Diffusion coefficient of an exclusion process with longer or concerted jumps

Each site of an infinite chain is empty (0) or holds a particle (1). Strings of adjacent sites change at these rates:
0100 ⇌ 0010: 1 both ways
0101 ⇌ 0011: 4 both ways
1100 ⇌ 1010: 4 both ways
1101 ⇌ 1011: 1 both ways
1100 ⇌ 0011: 2 both ways
In equilibrium the sites are independent, and 0, 1 have probabilities 2/3, 1/3. Particles are conserved, so there is no gap: if nothing else is conserved, hydrodynamics predicts that a wave of small wave number k relaxes at the rate Dk². Bound the Green–Kubo coefficient D.

Bounds are rounded outwards (lower ones down, upper ones up). Percentages come from the printed bounds, and the one after “at least” is rounded down.

The density is 1/3, and the particle number's variance per site is χ = 2/9. By the Varadhan–Spohn formula, Dχ is the infimum of ΣPc(d + δG)². The sum is over the forward moves, of probability P, rate c and particle displacement d, and δG is the change in any weighted count G of local patterns. G = 0 gives Dχ ≤ (8/81) + (4/81)(4) + (4/81)(4) + (2/81) + (4/81)(2)(16) = 170/81, so D ≤ 85/9.

Upper bounds. Let N count a pattern, with * for any site. Scaling one count optimally removes b²/A, where b = ΣPc·d·δG and A = ΣPc·δG². For G = N(1*11) − N(11*1), the flux Pc splits by (d, δG) as (1, −1): 1280/6561, (1, 0): 194/729, (1, 1): 112/2187, (1, 2): 40/6561, (4, −2): 32/6561, (4, −1): 224/6561, (4, 0): 392/6561. The distinct gains from a pattern of up to 4 sites that contains no 0, alone or less its mirror image:
G | b | A | D ≤
N(1*11) | −112/729 | 1336/6561 | 8.923
N(1*11) − N(11*1) | −224/729 | 2128/6561 | 8.135

Lower bounds. Take other reversible rates a, of either sign, on the same moves, such that forward minus backward rates in a window equal h(window less its last site) − h(window less its first). Then ΣPa·δG = 0 for every G, and Cauchy–Schwarz gives Dχ ≥ (ΣPad)²/Σ(Pa²/c).
With each rule padded to 4 sites, take a = 3 for 0100→0010, −1 for 0101→0011, −1 for 1100→1010, 6 for 1101→1011, 11 for 1100→0011. Then h = 3[*1*] + 7[*11] + 4[1*1] + 7[11*] − 11[111], where brackets test a pattern. So Dχ ≥ (68/27)²/(388/81), and D ≥ 578/97.
With each rule padded to 6 sites, take a = 3 for 001000→000100, 6 for 001001→000101, 6 for 101000→100100, 9 for 101001→100101, 5 for 001010→000110, −5 for 001011→000111, 7 for 101010→100110, −3 for 101011→100111, 5 for 011000→010100, 7 for 011001→010101, −5 for 111000→110100, −3 for 111001→110101, 16 for 011010→010110, 7 for 011011→010111, 7 for 111010→110110, −2 for 111011→110111, 22 for 011000→000110, 23 for 011001→000111, 23 for 111000→100110, 24 for 111001→100111. Then h = 3[**1**] + 3[**1*1] + 24[**11*] − 12[**111] − 3[*1**1] + [*1*1*] + 13[*1*11] + 24[*11**] − 34[*111*] − [*1111] − 3[1**1*] + 3[1*1**] − [1*1*1] + [1*111] + 13[11*1*] − [11*11] − 12[111**] + [111*1] − [1111*]. So Dχ ≥ (1324/243)²/(14306/729), and D ≥ 6.807.

Optimizing over all patterns, or all such rates, within a window:
sites | independent choices of a | D ≥ | D ≤ | seconds
2 | – | – | 9.445 | <0.01
3 | – | – | 9.445 | <0.01
4 | 3 | 5.959 | 8.135 | 0.01
5 | – | – | 8.128 | 0.02
6 | 6 | 6.809 | 8.071 | 0.07
7 | – | – | 8.058 | 0.3
8 | 16 | 7.875 | 8.053 | 2
10 | 54 | 7.988 | – | 1

So 7.988 ≤ D ≤ 8.053, a width of 0.81% of the upper bound. The uncorrelated estimate G = 0 is too high by at least 17%. With the same rates at other densities (a on 8 sites, G on 7):
density | bound from G = 0 | D ≥ | D ≤
1/19 | 2.895 | 2.812 | 2.819
1/7 | 5.654 | 5.164 | 5.212
3/5 | 10.12 | 8.298 | 8.515
9/11 | 6.653 | 5.936 | 6.010